A moment hierarchy for spins 5/2 on a wheel of 8 with spokes to alternate sites

All 9 sites have spin s = 5/2. H = Σ J Sᵢ·Sⱼ over 12 bonds:
J = 1 on 1–2, 1–8, 1–9, 2–3, 3–4, 3–9, 4–5, 5–6, 5–9, 6–7, 7–8, 7–9
It has 1.0×10⁷ states and 8 site symmetries. Enclose its ground-state energy E₀.

Bounds, including those in the coupled state's steps, are rounded outwards (lower ones down, upper ones up). Gaps and percentages come from the printed bounds.

Luttinger–Tisza. As a matrix, J + diag(μ) ⪰ 0 for μ = 3 on {1,3,5,7}, 2 on {2,4,6,8} and 4 on {9}. Then H + ½Σ μSᵢ² is a sum of squares, and E₀ ≥ −½Σ μ s(s+1) = −½(4×3×8.75 + 4×2×8.75 + 4×8.75) ≥ −105.000. With s² instead, unentangled states have ⟨H⟩ ≥ −75.000.

Or split H into solvable pieces and their symmetry images, and add up the minima. S(A) sums the spins on the sites A:
  S₁·S(2,8,9) ≥ −(5/2)×(15/2 + 1) = −21.25; likewise S₃·S(2,4,9), S₅·S(4,6,9) and S₇·S(6,8,9)
So E₀ ≥ −4×21.25 = −85. Luttinger–Tisza's optimum would make S₁·S(2,8,9) ≈ −26.2, below its minimum.

From above, couple spins of sizes a and b to c (a ⊗ b → c), step by step. In a coupled state Sᵢ acts as gᵢS(A) (projection theorem), with g = 1 at first. Joining A to B adds the energy K times the product S(A)·S(B), where K = Σ J gᵢgⱼ over the bonds between them:
  Align S(2,4,9) to 15/2: g = 1/3.
  Align S(5,7) to 5: g = 1/2.
  S(2,4,9) with S₃, 15/2 ⊗ 5/2 → 5: product (30 − 63.75 − 8.75)/2 = −21.25, K = 3×1×(1/3) = 1, energy −21.25; g scales by (63.75 − 21.25)/30 = 17/12 and −5/12.
  S(2,3,4,9) with S₈, 5 ⊗ 5/2 → 15/2: product (63.75 − 30 − 8.75)/2 = 12.5, K = 0, energy 0; g scales by (30 + 12.5)/63.75 = 2/3 and 1/3.
  S₁ with S(2,3,4,8,9), 5/2 ⊗ 15/2 → 5: product (30 − 8.75 − 63.75)/2 = −21.25, K = 2×1×(17/54) + 1×(1/3) = 26/27, energy −1105/54; g scales by (8.75 − 21.25)/30 = −5/12 and 17/12.
  S(1,2,3,4,8,9) with S₆, 5 ⊗ 5/2 → 15/2: product (63.75 − 30 − 8.75)/2 = 12.5, K = 0, energy 0; g scales by (30 + 12.5)/63.75 = 2/3 and 1/3.
  S(1,2,3,4,6,8,9) with S(5,7), 15/2 ⊗ 5 → 5/2: product (8.75 − 63.75 − 30)/2 = −42.5, K = 3×1×(289/972)×(1/2) + 2×1×(1/3)×(1/2) + 1×(17/54)×(1/2) = 607/648, energy < −39.8109.
So E₀ ≤ −21.25 − 1105/54 − 39.8109 < −81.523, with S = 5/2.

Matrix-product states of spin 5/2 keeping 10, 30, 100 and 300 multiplets (5 s) certify E₀ ≤ −83.127, −83.397, −83.4022 and −83.4022. From below, minimize ⟨H⟩ over moments that obey ⟨O†O⟩ ≥ 0 for O in a growing span of operators, and two commutator conditions that any ground state meets. Quadratics are Sᵢ·Sⱼ, Sᵢ×Sⱼ and the symmetric traceless tensors SᵢᵃSⱼᵇ (also with i = j). Gaps are relative to the best trial energy, −83.4022:
  the identity and the 9 spins, which is Luttinger–Tisza with the best μ (8 moments, <0.1 s): E₀ ≥ −105.000, gap 26%
  + quadratics on the 12 bonds (52 moments, <0.1 s): E₀ ≥ −84.278, gap 1.1%
  + quadratics on 26 pairs within distance 2 (107 moments, 0.2 s): E₀ ≥ −83.588, gap 0.22%
  + quadratics on all 36 pairs (113 moments, 0.2 s): E₀ ≥ −83.496, gap 0.11%
  + ⟨[H, Sᵢ·Sⱼ×Sₖ]⟩ = 0 (113 moments, 0.1 s): E₀ ≥ −83.488, gap 0.10%
  + ⟨[O†, [H, O]]⟩ ≥ 0 (113 moments, 0.6 s): E₀ ≥ −83.473, gap 0.085%
  + Sᵢ(Sⱼ·Sₖ) and Sᵢ·Sⱼ×Sₖ on connected sites (447 moments, 0.9 s): E₀ ≥ −83.4070, gap 0.0058%
So −9.26745 ≤ E₀/9 ≤ −9.26691. Entanglement gains at least −75 + 83.4022 = 8.4022, and the enclosure's width, 0.0048, is 0.057% of that.

The quadratics gain 21.504 in reaching −83.496. That bound falls to −85.071 (7% of the gain lost) without Sᵢ·Sⱼ, falls to −98.243 (69% of the gain lost) without Sᵢ×Sⱼ and barely changes without the tensors.

Uncertified mean ⟨Sᵢ·Sⱼ⟩ in the last relaxation (trial state in brackets):
  distance 1: −7.08 (−7.08) on 8 pairs like 1–2, −6.69 (−6.69) on 4 pairs like 1–9
  distance 2: 5.99 (5.99) on 4 pairs like 1–3, 5.73 (5.73) on 2 pairs like 1–5, 5.99 (5.99) on 4 pairs like 2–4, 6.09 (6.09) on 4 pairs like 2–9
  distance 3: −5.85 (−5.85) on 8 pairs like 1–4
  distance 4: 5.73 (5.73) on 2 pairs like 2–6
The pieces' gap of 1.9% arises as the trial state's unrounded correlations give S₁·S(2,8,9) ≈ −20.85 against −21.25.

With ⟨H⟩ at most the trial energy, quadratics and commutators certify that in any ground state ⟨Sᵢ·Sⱼ⟩, averaged over the 4 pairs like 1–9, is in [−6.72, −6.66], below the unentangled limit −6.25. Likewise 8.6 ≤ S(S+1) ≤ 9.1, so the total spin is 5/2. As no loop is frustrated, Lieb–Mattis agrees.